Weighted cluster bounds for the spinless t–V model on the chain at n = 1/5

Spinless fermions move on an infinite one-dimensional lattice. The bonds are j–(j+1). Each site has two bonds.

  H = Σ_bonds [−t T_ij + V n_i n_j],

with T_ij = c†_i c_j + h.c. and n_i = c†_i c_i. Here t = 1 and V = −0.5. There are n = 1/5 fermions per site, and e is the ground-state energy per site. How well do clusters of 2 to 14 sites bound e from below?

Bounds are rounded outwards (lower ones down, upper ones up), and a tiny safety margin can shift even round values. Unless stated otherwise, gaps and percentages come from the printed numbers.

Single bonds. First write H as a sum of two-site operators h.
  1 per cell: h = −T_12 − 0.5 n_1 n_2. With N = 0 to 2 fermions the lowest levels are 0, −1 and −0.5.
A bond holds N = 2/5 on average, and the cheapest mixture has N = 0 and 1, with weights 3/5 and 2/5, so e ≥ 3/5 × (0) + 2/5 × (−1) = −0.4000.

Upper bounds come from trial states. Uncorrelated sites, filled at random, have energy −0.02. A Hartree–Fock state with about equal densities on all sites gives e ≤ −0.37669. Matrix-product states of bond dimension 16 and 40 give e ≤ −0.37714 and −0.37717. A gap is the distance from a lower bound to −0.37717, relative to the energy −0.02 + 0.37717 = 0.35717 gained over the uncorrelated sites.

Anderson's clusters. Averaging a ground state over the lattice's symmetries keeps its energy and gives equivalent terms equal means. So if a cluster operator h has the same total coefficient, for each type of term, as one cell of H − μ Σ n_i, then e − 0.2μ = ⟨h⟩, which is at least the lowest level λ of h over all sectors of particle number. Each bound has its own best μ, and a cluster's means refer to a mixture of the lowest states of h with the right density. The table gives the lower bound on e when each total is shared equally, and when the shares are optimized.
row | sites | bonds | largest sector | equal weights | optimized | gap | seconds
(a) | 0 1 2 | 2 | 3 | −0.42427 | −0.40001 | 6.4% | <0.1
(b) | 0 1 2 3 | 3 | 6 | −0.43148 | −0.40001 | 6.4% | <0.1
(c) | 0 1 2 3 4 | 4 | 10 | −0.43302 | −0.40001 | 6.4% | <0.1
(d) | 0 1 2 3 4 5 | 5 | 20 | −0.41325 | −0.38885 | 3.3% | <0.1
(e) | 0 1 2 3 4 5 6 | 6 | 35 | −0.40574 | −0.38463 | 2.1% | <0.1
(f) | 0 1 2 3 4 5 6 7 | 7 | 70 | −0.40308 | −0.38312 | 1.7% | 0.1
(g) | 0 1 2 3 4 5 6 7 8 | 8 | 126 | −0.40243 | −0.38272 | 1.6% | 0.2
(h) | 0 1 2 3 4 5 6 7 8 9 | 9 | 252 | −0.40260 | −0.38271 | 1.6% | 0.5
(i) | 0 1 2 3 4 5 6 7 8 9 10 11 | 11 | 924 | −0.39524 | −0.38017 | 0.84% | 1
(j) | 0 1 2 3 4 5 6 7 8 9 10 11 12 13 | 13 | 3432 | −0.39363 | −0.37963 | 0.69% | 5
With equal weights (b), (c) and (h) each lose to some smaller cluster. Optimized, (d) with 6 sites beats every equal-weight row.

Number the sites as listed, from 1. Row (d) has bonds 12 23 34 45 56. Its optimized weights, at μ = −1.64, round to
  h = −0.27(T_12 + T_56)/2 − 0.46(T_23 + T_45)/2 − 0.27 T_34 − 0.13(n_1 n_2 + n_5 n_6)/2 − 0.23(n_2 n_3 + n_4 n_5)/2 − 0.14 n_3 n_4 + 0.18(n_1 + n_6)/2 + 0.61(n_2 + n_5)/2 + 0.85(n_3 + n_4)/2.
With 0, 1, 2, … fermions the lowest levels are about 0.00, −0.061, −0.061, 0.02, 0.22, 0.57, 1.14. The proved minimum gives e ≥ −0.06087 − 1.64 × 0.2 = −0.38887. A separate certificate, not shown, has less rounded coefficients, and its own minimum over all particle numbers gives −0.38885.

Row (g) has bonds 12 23 34 45 56 67 78 89. In its certificate, at μ = −1.75, h is the sum over rows of the coefficient times the average of the operators.
operators | equal share | mean at equal shares (uncertified) | optimized coefficient, rounded
T_ij, total −1:
  T_12, T_89 | 1/4 | 0.23 | −0.08
  T_23, T_78 | 1/4 | 0.46 | −0.2
  T_34, T_67 | 1/4 | 0.49 | −0.32
  T_45, T_56 | 1/4 | 0.41 | −0.4
n_i n_j, total −0.5:
  n_1 n_2, n_8 n_9 | 1/4 | 0.0001 | −0.05
  n_2 n_3, n_7 n_8 | 1/4 | 0.002 | −0.1
  n_3 n_4, n_6 n_7 | 1/4 | 0.01 | −0.16
  n_4 n_5, n_5 n_6 | 1/4 | 0.02 | −0.19
n_i, total 1.75:
  n_1, n_9 | 2/9 | 0.07 | 0.07
  n_2, n_8 | 2/9 | 0.20 | 0.24
  n_3, n_7 | 2/9 | 0.27 | 0.46
  n_4, n_6 | 2/9 | 0.25 | 0.63
  n_5 | 1/9 | 0.22 | 0.35
The levels are about 0.000, −0.033, −0.033, −0.016, 0.03, 0.10, 0.24, 0.46, 0.78, 1.25. The proved minimum gives e ≥ −0.03280 − 1.75 × 0.2 = −0.38280. A separate certificate with less rounded coefficients gives −0.38272. Equal weights let ⟨T_34⟩ exceed ⟨T_12⟩ by 0.26, and the optimum brings both to about 0.38.

Reweighting (g) gains 0.01971, or 78% of its gap at equal weights. By the unrounded bounds of separate runs, reweighting only n_i gives 84% of that gain, only T_ij gives 61% and only n_i n_j gives 23%. Reweighting all but n_i gives 76%, all but T_ij gives 92% and all but n_i n_j gives over 99%.

The gap 0.00555 of (g) splits among the terms of H by the difference of their uncertified means:
term | coefficient per site | mean in the bound | in the best trial state | part of the gap
T_ij | −1 | 0.37997 | 0.37363 | 0.00634
n_i n_j | −0.5 | 0.00547 | 0.00708 | −0.00081
These approximate parts add up to 0.00553.

Result: −0.37963 ≤ e ≤ −0.37717, a gap of 0.69%. The lower bound comes from row (j), by a separate certificate that is not shown.